Temple's inequality by Wick ordering in two dimensions

(a) A particle in two dimensions has H = −∇² + V with V = x⁴/4 + y⁴/5 + xy²/5 + y² (ħ²/2m = 1). E₀ is its lowest energy. Enclose E₀ from the mean and variance of H in a Gaussian.
(b) As in (a), with V = x⁴/4 + y⁴/5 + xy²/5 + x² + y².
(c) As in (a), with V = x⁴/4 + y⁴/5 + xy²/5 + 4x² + y².

Bounds are rounded outwards (lower ones down, upper ones up), and energy variances are rounded up. Gaps and percentages come from the rounded numbers as printed.

(a) The ground state is unchanged by every reversal of coordinates that keeps V; let E₁ be the next such level. With V₀ = x² + y²,
  V − V₀ = (1/4)(x² − 21/10)² + (1/5)(y² + x/2)² − 441/400
V₀'s first such excited state is the one that grows as x times its Gaussian, at 1 + 1 + 2 = 4, so E₁ ≥ 4 − 441/400 > 14/5 = ρ. If E₁ ≥ ρ, then (H − E₀)(H − ρ) ≥ 0, so a state of mean energy η < ρ and variance σ² gives Temple's bounds η − σ²/(ρ − η) ≤ E₀ ≤ η.

If a Gaussian φ² gives x the variance α, the Wick powers :x²: = x² − α, :x³: = x³ − 3αx and :x⁴: = x⁴ − 6αx² + 3α² are orthogonal, with ⟨(:xⁿ:)²⟩ = n!αⁿ. Mixed powers are their products. In them, the constant term of Hφ/φ is η and the rest gives σ².

Take φ = e^(−x²/2 − y²/2), with variances (1/2, 1/2). Then
  Hφ/φ = x⁴/4 + y⁴/5 + xy²/5 − x² + 2
    = (1/4):x⁴: + (1/5):y⁴: + (1/5):xy²: − (1/4):x²: + (3/5):y²: + (1/10):x: + 147/80
  σ² = (1/4)²(3/2) + (1/5)²(3/2) + (1/5)²(1/4) + (1/4)²(1/2) + (3/5)²(1/2) + (1/10)²(1/2) ≤ 0.38
with 47% of that from :y²:. So η = 147/80 and E₀ ≥ 147/80 − 0.38/(14/5 − 147/80) = 8887/6160 > 1.442.

Take φ = e^(−x²/2 − 2y²/3), with variances (1/2, 3/8). Then
  Hφ/φ = x⁴/4 + y⁴/5 + xy²/5 − x² − 7y²/9 + 7/3
    = (1/4):x⁴: + (1/5):y⁴: + (1/5):xy²: − (1/4):x²: − (59/180):y²: + (3/40):x: + 1741/960
  σ² = (1/4)²(3/2) + (1/5)²(243/512) + (1/5)²(9/64) + (1/4)²(1/2) + (59/180)²(9/32) + (3/40)²(1/2) ≤ 0.183
with 51% of that from :x⁴:. So η = 1741/960 and E₀ ≥ 1741/960 − 0.183/(14/5 − 1741/960) > 1.628.

So 1.628 ≤ E₀ ≤ 1.814, a gap of 10% of the zero-point energy. Numerically (uncertified) E₀ ≈ 1.7829. On the same scale the lower bounds 1.442 and 1.628 miss it by 19% and 8.7%, and the upper bounds 1.838 and 1.814 by 3.1% and 1.7%.

(b) With V₀ = 25x²/16 + y²,
  V − V₀ = (1/4)(x² − 35/24)² + (1/5)(y² + x/2)² + 7x²/60 − 1225/2304
V₀'s first such excited state is the one that grows as x times its Gaussian, at 5/4 + 1 + 5/2 = 19/4, so E₁ ≥ 19/4 − 1225/2304 > 21/5 = ρ.

Take φ = e^(−3x²/4 − 3y²/4), with variances (1/3, 1/3). Then
  Hφ/φ = x⁴/4 + y⁴/5 + xy²/5 − 5x²/4 − 5y²/4 + 3
    = (1/4):x⁴: + (1/5):y⁴: + (1/5):xy²: − (3/4):x²: − (17/20):y²: + (1/15):x: + 139/60
  σ² = (1/4)²(8/27) + (1/5)²(8/27) + (1/5)²(2/27) + (3/4)²(2/9) + (17/20)²(2/9) + (1/15)²(1/3) ≤ 0.321
with 50% of that from :y²:. So η = 139/60 and E₀ ≥ 139/60 − 0.321/(21/5 − 139/60) = 72757/33900 > 2.146.

Take φ = e^(−5x²/8 − 5y²/8), with variances (2/5, 2/5). Then
  Hφ/φ = x⁴/4 + y⁴/5 + xy²/5 − 9x²/16 − 9y²/16 + 5/2
    = (1/4):x⁴: + (1/5):y⁴: + (1/5):xy²: + (3/80):x²: − (33/400):y²: + (2/25):x: + 1133/500
  σ² = (1/4)²(384/625) + (1/5)²(384/625) + (1/5)²(16/125) + (3/80)²(8/25) + (33/400)²(8/25) + (2/25)²(2/5) ≤ 0.0733
with 52% of that from :x⁴:. So η = 1133/500 and E₀ ≥ 1133/500 − 0.0733/(21/5 − 1133/500) > 2.228.

So 2.228 ≤ E₀ ≤ 2.266, a gap of 1.7% of the zero-point energy. Numerically (uncertified) E₀ ≈ 2.2584. On the same scale the lower bounds 2.146 and 2.228 miss it by 5.0% and 1.3%, and the upper bounds 2.317 and 2.266 by 2.6% and 0.34%.

(c) With V₀ = 4x² + y²,
  V − V₀ = (1/4)(x² − 1)² + (1/5)(y² + x/2)² + 9x²/20 − 1/4
V₀'s first such excited state is the one that grows as x times its Gaussian, at 2 + 1 + 4 = 7, so E₁ ≥ 7 − 1/4 = 27/4 = ρ.

Take φ = e^(−x² − 3y²/4), with variances (1/4, 1/3). Then
  Hφ/φ = x⁴/4 + y⁴/5 + xy²/5 − 5y²/4 + 7/2
    = (1/4):x⁴: + (1/5):y⁴: + (1/5):xy²: + (3/8):x²: − (17/20):y²: + (1/15):x: + 1023/320
  σ² = (1/4)²(3/32) + (1/5)²(8/27) + (1/5)²(1/18) + (3/8)²(1/8) + (17/20)²(2/9) + (1/15)²(1/4) ≤ 0.2
with 80% of that from :y²:. So η = 1023/320 and E₀ ≥ 1023/320 − 0.2/(27/4 − 1023/320) > 3.1405.

Take φ = e^(−25x²/24 − 5y²/8), with variances (6/25, 2/5). Then
  Hφ/φ = x⁴/4 + y⁴/5 + xy²/5 − 49x²/144 − 9y²/16 + 10/3
    = (1/4):x⁴: + (1/5):y⁴: + (1/5):xy²: + (71/3600):x²: − (33/400):y²: + (2/25):x: + 5936/1875
  σ² = (1/4)²(31104/390625) + (1/5)²(384/625) + (1/5)²(48/625) + (71/3600)²(72/625) + (33/400)²(8/25) + (2/25)²(6/25) ≤ 0.0364
with 68% of that from :y⁴:. So η = 5936/1875 and E₀ ≥ 5936/1875 − 0.0364/(27/4 − 5936/1875) > 3.1557.

So 3.1557 ≤ E₀ ≤ 3.1659, a gap of 0.32% of the zero-point energy. Numerically (uncertified) E₀ ≈ 3.16216. On the same scale the lower bounds 3.1405 and 3.1557 miss it by 0.68% and 0.20%, and the upper bounds 3.1969 and 3.1659 by 1.1% and 0.12%.